Ground-state energy in 3 dimensions of jellium with the Riesz repulsion 1/√r

Identical classical particles lie in 3 dimensions at mean density 1, with the pair energy v(r) = 1/√r. A uniform neutralizing background removes the k = 0 Fourier component. Bound e₀, the infimum of the energy per particle e over all periodic configurations, with any cell and any number of particles in it.

Bounds are rounded outwards (lower ones down, upper ones up). Gaps come from the printed bounds, and shares of the slack are rounded so that they add up.

The potential is a mixture of Gaussians, v = ∫ exp(−τr²) dμ with dμ = τ^(−3/4) dτ/Γ(1/4). Each is positive and has a positive transform, so it contributes at least the larger of 0 and [(π/τ)^(3/2) − 1]/2, before the background is subtracted. So split v at τ = π into the narrow part s = Γ(1/4, πr²)/(Γ(1/4) √r) and the wide part w, with ŵ(k) = ∫₀^π (π/τ)^(3/2) exp(−π²k²/τ) dμ. Poisson summation gives
e = b + ½ Σ n s(r) + ½ Σ m ŵ(k),
where n is the mean number of partners at distance r, m ≥ 0 is the Bragg intensity at |k| > 0 (1 for each reciprocal vector of a lattice), and transforms use exp(−2πik·x). Both sums are nonnegative, as in Onsager's argument, so e₀ ≥ b = [−ŝ(0) − w(0)]/2 ≈ (−0.293763 − 1.468813)/2, which rounds down to −0.881288.

Crystals, with both sums taken over all shells and their tails bounded:
crystal | first two r (n) | ½ Σ n s | first two k (m) | ½ Σ m ŵ | e, at most
bcc | 1.091 (8), 1.26 (6) | 0.009334 | 1.122 (12), 1.587 (6) | 0.011265 | −0.86068
fcc | 1.122 (12), 1.587 (6) | 0.009220 | 1.091 (8), 1.26 (6) | 0.011446 | −0.86062
ideal hcp | 1.122 (12), 1.587 (6) | 0.00922 | 1.029 (1.5), 1.091 (2) | 0.01147 | −0.86059
A15 | 1 (1.5), 1.118 (6) | 0.00979 | 1 (1.5), 1.118 (6) | 0.01208 | −0.85941
simple cubic | 1 (6), 1.414 (12) | 0.01329 | 1 (6), 1.414 (12) | 0.01685 | −0.85114
diamond | 0.866 (4), 1.414 (12) | 0.024308 | 0.866 (4), 1.414 (12) | 0.032779 | −0.82420

The sums can't both be small. For any radial Schwartz function g, Σ n g(r) − Σ m ĝ(k) = ĝ(0) − g(0), so g ≤ s and ĝ ≥ −ŵ give Cohn and Kumar's bound e₀ ≥ b + [ĝ(0) − g(0)]/2. One shell, the same in r and k, satisfies this identity for every cubic in x = πr² times e⁻ˣ if 8x² − 42x + 35 = 0 and n = m = eˣ/((4/3)x − 1). The larger root is x = 4.211, so r = 1.1578 and n = 14.61. A cubic can thus gain at most (14.61/2)(0.001124 + 0.001360), which rounds up to 0.0182. With x = πr² and y = πk², the transform takes x, x², x³ times e⁻ˣ to 1.5 − y, 3.75 − 5y + y², 13.125 − 26.25y + 10.5y² − y³ times e⁻ʸ. So
g = (−0.0301 + 0.00902x + 0.017x² − 0.00313x³) e⁻ˣ has
ĝ = (0.00609875 − 0.0118575y − 0.015865y² + 0.00313y³) e⁻ʸ.
Interval arithmetic proves both inequalities for this pair, which gains 0.018099375: e₀ ≥ −0.8632.

Optimized polynomials, verified in the same way. Gaps are relative to the correlation energy, 0.8607, by which the upper bound undercuts the 0 of uncorrelated particles. The shells (uncertified) are the first with a weight over 0.001 in the relaxed optimum, the cheapest n, m ≥ 0 that obey Poisson's formula to that degree. No configuration need have them.
degree | r (n) | k (m) | lower bound | gap | seconds
3 | 1.158 (14.6) | 1.158 (14.6) | −0.86315 | 0.29% | 0.1
7 | 1.144 (13.5), 1.918 (33.5) | 1.144 (13.5), 1.918 (33.5) | −0.86222 | 0.18% | 0.2
11 | 1.142 (13.4), 1.886 (27.8) | 1.142 (13.4), 1.886 (27.8) | −0.86215 | 0.17% | 0.2
19 | 1.142 (13.4), 1.871 (25) | 1.142 (13.4), 1.871 (25) | −0.86212 | 0.17% | 0.3
31 | 1.142 (13.4), 1.871 (24.9) | 1.142 (13.4), 1.871 (24.9) | −0.86212 | 0.17% | 0.5
So −0.86212 ≤ e₀ ≤ −0.86068.

On the bcc crystal, the slack n (s − g)/2 or m (ŵ + ĝ)/2 of the last g is shared as 25.8% at r = 1.091, 37.7% at r = 1.26, 2.5% at r = 1.782, 5.3% at k = 1.122, 25.8% at k = 1.587, 1.0% at k = 1.944 and 1.9% farther out.

With the g of degree 31, Σ n (s − g) is at most twice the gap of 0.00144 in any configuration at least as good as the best crystal here. For r ≤ 0.9, s − g ≥ 0.0048, so a particle averages at most 0.60 partners there, where an ideal gas has 3.1.